Lower bounds from smaller clusters, for charges (+5, −1, −2, −2) of masses (1.5, 1, 1, 1) in a plane

Four point charges move in a continuous plane, with H = Σ pᵢ²/2mᵢ + Σᵢ<ⱼ qᵢqⱼ/rᵢⱼ and ħ = 1. Particles 1 to 4 have charges +5, −1, −2, −2 and masses 1.5, 1, 1, 1. E is the bottom of the spectrum, at zero total momentum, with identical particles symmetric in space. Labels such as 12 name groups of particles. Bound E by splitting H.

Bounds are rounded outwards (lower ones down, upper ones up). Gaps, and percentages of them, come from the printed numbers.

If H is split into pieces, E is at least the sum of their ground energies. An attraction −g/r with kinetic energy νk²/2, where the momentum k is conjugate to the separation, has the ground energy −2g²/ν. An isolated pair has ν = 1/mᵢ + 1/mⱼ:
attracting pairs | g | ν | energy alone
12 | 5 | 5/3 | −30
13, 14 | 10 | 5/3 | −120

Drop the repulsions (23, 24, 34) and divide each particle's kinetic energy equally among its attractions. Rounded down, the pairs get ν₁₂ = ν₁₃ = ν₁₄ = 11/9, so E ≥ −2[25/(11/9) + 2 × 100/(11/9)] ≥ −368.19. Better, particle 1 gives 0.5 to 13 and 0.5 to 14. Then ν₁₂ = 1; ν₁₃ = ν₁₄ = 4/3, and E ≥ −2[25/1 + 2 × 100/(4/3)] = −350.00.

At zero total momentum p₁ can be eliminated, and any combination Σcₙpₙ with cⱼ − cᵢ = 1 (and c₁ = 0) is conjugate to the separation of i and j. A semidefinite program picks
k₁₂ = p₂ + 0.089p₃ + 0.089p₄, ν₁₂ = 1.412
k₁₃ = 0.282p₂ + p₃ + 0.206p₄, ν₁₃ = 1.586
k₁₄ = 0.282p₂ + 0.206p₃ + p₄, ν₁₄ = 1.586
To three decimals, Σνk² is 1.664p₂² + 1.664p₃² + 1.664p₄² + 1.33p₂·p₃ + 1.33p₂·p₄ + 1.329p₃·p₄, and twice the kinetic energy is 1.667p₂² + 1.667p₃² + 1.667p₄² + 1.333p₂·p₃ + 1.333p₂·p₄ + 1.333p₃·p₄. Unrounded, the latter minus the former is positive semidefinite. So E ≥ −2[25/1.412 + 2 × 100/1.586] ≥ −287.62.

A triple can also keep part of a repulsion. Each takes a positive part of the kinetic form, which fixes its three ν (rounded here, with their shares of the isolated values; the rest of each is spent in triples that lack that pair). Its energy is at least inf (hφ)/φ for its Hamiltonian h and any φ > 0 (Barta). Here log φ is a polynomial of 255 terms in compactified distances, and Bernstein expansions verify the infimum. With optimized shares:
123 (and likewise 124): potential −2.5/r₁₂ − 2/r₁₃ + 2/r₂₃, with ν₁₂ = 0.7609 (46%), ν₁₃ = 0.3526 (21%), ν₂₃ = 0.5991 (30%). Its pair 13 alone would have −22.69, and the triple is above −24.772.
134: potential −8/r₁₃ − 8/r₁₄ + 4/r₃₄, with ν₁₃ = 1.310 (79%), ν₁₄ = 1.310 (79%), ν₃₄ = 1.428 (71%). Its pair 13 alone would have −97.71, and the triple is above −147.489.
So E ≥ −2 × 24.772 − 147.489 ≥ −197.04.

From above, 200 correlated Gaussians give E ≤ −193.95, in ball arithmetic. Relative to that energy:
pieces | E ≥ | gap | seconds
pairs, equal shares | −368.19 | 90% | –
pairs, tuned shares | −350.00 | 80% | –
pairs, mixed momenta | −287.62 | 48% | 0.02
triples | −197.04 | 1.6% | 55
Thus −197.04 ≤ E ≤ −193.95, from the row for triples. Triples close 97% of the gap that pairs leave.

The rest is uncertified. The triples' own trial energies add up to −195.57, so up to about 48% of their gap comes from bounding them, and the rest from the splitting. With the repulsions dropped, the best triples would give about −285. In the Gaussian state the repulsion is 18.5 (23, 24) and 48.0 (34), or 71% of the pairs' gap of 93.67. Each triple's mean in that state exceeds its bound. The last column is the loss, relative to |E|, of the best splitting without that triple and its copies.
triple | mean | excess, over all copies | loss without it
123 (×2) | −23.878 | 1.788 | 16%
134 | −146.195 | 1.294 | 29%

The relaxations' optimal ⟨1/r⟩, beside the Gaussian state's:
pairs | coupling | pairs' optimum | triples' optimum | Gaussians
12 | −5 | 14.2 | 6.6 | 5.49
13, 14 | −10 | 25.2 | 21 | 21.4
23, 24 | +2 | dropped | 4.8 | 4.63
34 | +4 | dropped | 12 | 12.0